Counting the vibrational levels of ¹¹³In⁺–⁸⁴Kr

Let ρ = r/(3.4 Å) > 0 be the scaled separation in ¹¹³In⁺–⁸⁴Kr, and u = 1/ρ. Without rotation, in cm⁻¹,

H = −B d²/dρ² + V, B = 0.03029, V = −1500u⁴ + 3990u⁶ − 17360u⁸ + 23520u¹⁰ − 12250u¹² + 2310u¹⁴.

B belongs to the reduced mass 48.14 daltons. V was fitted to counterpoise-corrected CCSD(T) energies in a diffuse triple-zeta basis from 2.8 to 7.3 Å (rms error 0.6% of the depth), so its coefficients are not the true long-range constants. The rounded numbers define H, whose continuum starts at 0.

Bound the number N of negative eigenvalues, and the scattering length of this model. All claims are about this model, not about experiment.

Bounds on the scattering length, and figures marked "at least" or "at most", are rounded outwards (lower ones down, upper ones up).

The substitution ψ(ρ) = ρφ(u) turns ⟨H⟩/B into ∫(φ′² + qφ²)du, where bound states have φ(0) = 0, and

q = V/(Bu⁴) ≈ −49520 + 131700u² − 573100u⁴ + 776500u⁶ − 404400u⁸ + 76260u¹⁰.

The long tail is now a finite well, since q ≥ 0 beyond u ≈ 1.18750. Bargmann's bound is the integral of u|q| over that well, about 34916.42 − 65486.09 + 267856.59 − 383812.32 + 225514.97 − 49973.27 = 29016.3, so N ≤ 29016.

The curve Au⁶ − Cu⁴ is solvable at zero energy, by u·exp(−√(A/B)u²/2) times Laguerre polynomials, and gains a level each time C/√(AB) passes 3, 7, 11, …. It lies under V for A = 1700 and C = 3028, as 1528 + 2290u² − 17360u⁴ + 23520u⁶ − 12250u⁸ + 2310u¹⁰ ≥ 0. Then C/√(AB) = 421.97, so N ≤ 105.

By Sturm's oscillation theorem, N is the number of nodes of the solution of φ″ = qφ that decays into the repulsive wall; it need not vanish at u = 0. Enclose q between staircases and integrate from a point beyond which q ≥ 0. The higher staircase, started with φ = 0, raises H and can only lose nodes. The lower one, started with φ′ = 0, can only gain them. On 5 steps of 0.24, with the phase 0.24√(−q) of each step in units of π:

u | q at most | phase | nodes so far | q at least | phase | nodes so far
1.2 to 0.96 | 3600 | – | 0 | −48200 | 16.77 | 17
0.96 to 0.72 | −48100 | 16.75 | 17 | −56200 | 18.11 | 35
0.72 to 0.48 | −41100 | 15.49 | 32 | −53500 | 17.67 | 53
0.48 to 0.24 | −40100 | 15.30 | 47 | −43700 | 15.97 | 69
0.24 to 0 | −43600 | 15.95 | 63 | −49600 | 17.01 | 86

These staircases give 63 ≤ N ≤ 86. Once the two counts agree, no level crosses zero between the staircases, and the scattering length −3.4φ′(0)/φ(0) Å lies between theirs. Starting from u = 1.3:

steps | N | scattering length (Å) | time
16 | 74 to 82 | no bound | 70 ms
64 | 77 to 78 | no bound | 200 ms
256 | 77 to 78 | no bound | 20 ms
1024 | 77 to 78 | no bound | 80 ms
4096 | 78 | [5895, 24585] | 300 ms
16384 | 78 | [8288, 11213] | 1.3 s
65536 | 78 | [9190, 9902] | 5.3 s

So ¹¹³In⁺–⁸⁴Kr has exactly 78 vibrational levels in this model. Bargmann's integral is 372 times that, and the solvable curve has 27 too many. The semiclassical count, the integer part of ∫√(−q)du/π + 1/4 = 78.025, is right. Gribakin and Flambaum's estimate of the length is −756.615 tan 77.5252020π = 9536 Å, which is not excluded. Some other isotopes, with 65536 steps:

pair | B | semiclassical | N | scattering length (Å)
¹¹³In⁺–⁸²Kr | 0.03072 | 77.48 | 77 | [47.5, 52.0]
¹¹⁵In⁺–⁸²Kr | 0.0305 | 77.76 | 77 | [−792.6, −783.3]
¹¹⁵In⁺–⁸⁴Kr | 0.03007 | 78.31 | 78 | [515.5, 522.2]
¹¹³In⁺–⁸⁶Kr | 0.02989 | 78.54 | 78 | [−108.0, −103.4]
¹¹⁵In⁺–⁸⁶Kr | 0.02966 | 78.85 | 78 | [−1476, −1454]

Gaps and ratios use the printed bounds unless stated. Intermediate decimals and uncertified values are each rounded from full precision.